TM gap above band 1 of a hexagonal photonic crystal of round rods, with plane group p6mm

Light in the plane of an infinite crystal obeys −∇²E = (2πν)² εE, for the field perpendicular to the plane, where ν is 1 over the vacuum wavelength. The cell is spanned by two unit vectors 120° apart. With centres in fractional coordinates, ε = 9 in a disc of radius 0.32 centred at (0, 0); and ε = 1 elsewhere. Bound max ν₁(k) and min ν₂(k) over the Brillouin zone.

Bounds, including that on |k|, are rounded outwards (lower ones down, upper ones up). So are the percentages that bound gap/midgap, which come from the printed bounds on ν.

Wave vectors are listed in the reciprocal basis, so exp(2πi G·r) is periodic for integers G = (h, j), and |G|² = (4/3)[h² + hj + j²]. The discs fill f = π×0.32²/(√3/2) ≈ 0.3715 of the cell. So ε has mean 3.972 and Fourier coefficients 8 × f F S, where F = 2J₁(x)/x at x = 2π|G| × radius, and S is the mean of exp(−2πi G·r) over the centres. These are the first few, with each entry calculated from unrounded values:

G | G² | x | F | S | coefficient
(1, 0) | 4/3 | 2.32 | 0.462 | 1 | 1.372
(1, 1) | 4 | 4.02 | −0.037 | 1 | −0.110
(2, 0) | 16/3 | 4.64 | −0.115 | 1 | −0.341
(2, 1) | 28/3 | 6.14 | −0.080 | 1 | −0.238
(3, 0) | 12 | 6.96 | −0.004 | 1 | −0.013
(2, 2) | 16 | 8.04 | 0.060 | 1 | 0.178
(3, 1) | 52/3 | 8.37 | 0.064 | 1 | 0.191

Write [g] for a function's matrix in the kept plane waves. Ritz's method, with [ε], gives upper bounds. By Cauchy–Schwarz, multiplication by a positive g is at least the operator that is [1/g]⁻¹ on those waves and 0 on the rest. Apply that to g = c − ε, with a constant c > 9. The omitted waves then decouple and see ε = c. So replacing [ε] by c − [1/g]⁻¹ gives lower bounds, so long as each omitted wave has |k + G|² ≥ cν².

For example, at k = (1/2, 0) keep the two waves with |k + G|² = 1/3, the next having 1. The better standing wave puts 0.3715 + 0.1715 of its square in the discs, so its Ritz value is ν² ≈ (1/3)/(0.5430×9 + 0.4570×1), and ν₁ ≤ 0.250. For ν = 0.227, c ≈ 19.41, and the replacement's larger eigenvalue is c − 1/(0.5430×0.096061 + 0.4570×0.054318) ≈ 6.420, at most |k|²/ν² ≈ 6.469. So ν₁ ≥ 0.227 there.

Symmetry and time reversal leave 1/12 of the zone, a triangle with corners Γ = (0, 0), M = (1/2, 0) and K = (1/3, 1/3). There |k| ≤ 0.667, so c = (least omitted |G| − 0.667)²/0.49², rounded down, serves up to ν = 0.49. Where a coarse search puts the edges:

waves | next G² | c | ν₁ at K | ν₂ at M | time
13 | 16/3 | 11.2 | [0.240, 0.252] | [0.293, 0.336] | 7 ms
43 | 52/3 | 50.9 | [0.25025, 0.25095] | [0.3282, 0.3306] | 11 ms
121 | 48 | 163 | [0.25079, 0.25092] | [0.32991, 0.33031] | 38 ms
349 | 388/3 | 477 | [0.250882, 0.250906] | [0.330181, 0.330257] | 0.4 s

With 349 waves, the symmetry points and corners have:

k | vacuum ν² | ν₁ | ν₂
Γ | 0, 4/3 (×6) | [0.000, 0.001] | [0.453, 0.454]
M | 1/3 (×2) | [0.235, 0.236] | [0.330, 0.331]
K | 4/9 (×3) | [0.250, 0.251] | [0.369, 0.370]

The quadratic form is convex in k. So on a triangle, the top Ritz value in the centre's lowest state is greatest at a corner, and bounds ν₁ from above. Five triangles give ν₁ ≤ 0.2723:

corners | its ν there
Γ, (1/4, 0), (1/6, 1/6) | 0.0160, 0.1423, 0.1641
(1/6, 1/6), (1/3, 1/12), (1/4, 1/4) | 0.1651, 0.2063, 0.2300
(1/4, 0), M, (1/6, 1/6) | 0.1453, 0.2654, 0.1634
(1/4, 1/4), (1/3, 1/12), K | 0.2276, 0.2144, 0.2723
(1/3, 1/12), M, K | 0.2205, 0.2409, 0.2680

For ν₂, take the lower-bound form, replace it by its tangent in k at the centre, and add a large penalty, of rank one, on its own lowest state there. The least eigenvalue is then at most ν₂², and concave in k, so it's least at a corner. Five triangles give ν₂ ≥ 0.3062:

corners | its ν there
Γ, (1/4, 0), (1/6, 1/6) | 0.4470, 0.3960, 0.3865
(1/6, 1/6), (1/3, 1/12), K | 0.3820, 0.3535, 0.3335
(1/4, 0), (1/3, 1/12), (1/6, 1/6) | 0.3966, 0.3536, 0.3899
(1/4, 0), M, (1/3, 1/12) | 0.3904, 0.3062, 0.3568
(1/3, 1/12), M, K | 0.3455, 0.3182, 0.3447

Now bisect the worst cell repeatedly, each half keeping its parent's bound if that is better.

triangles | max ν₁ ≤ | min ν₂ ≥ | gap/midgap ≥ | time
1 + 1 | 0.3028 | 0.2907 | not proved | 0.1 s
5 + 5 | 0.2723 | 0.3062 | 11.7% | 0.7 s
20 + 20 | 0.2513 | 0.3300 | 27.0% | 2.9 s
80 + 80 | 0.2510 | 0.3301 | 27.2% | 12 s

So 0.2510 < ν < 0.3301 has no TM mode. Conversely ν₁ ≥ 0.250882 at K and ν₂ ≤ 0.330257 at M, which encloses both edges and limits the ratio to 27.4%. Before rounding, the cutoff's uncertainty in those two levels makes up nearly all of the enclosures' combined width. Those two Ritz states hold 97% and 81% of their electric energy where ε = 9.

TE modes fill this gap: band 1 runs from 0 at Γ to above 0.371 at K.

With 151 waves and other sizes:

radius | max ν₁ | min ν₂
0.275 | [0.267, 0.268] | [0.378, 0.380]
0.305 | [0.255, 0.256] | [0.345, 0.346]
0.335 | [0.246, 0.247] | [0.315, 0.317]
0.365 | [0.239, 0.240] | [0.289, 0.291]

Raising ε anywhere lowers every frequency, so 0.268 < ν < 0.289 stays free of TM modes even if each radius errs independently by up to 0.045.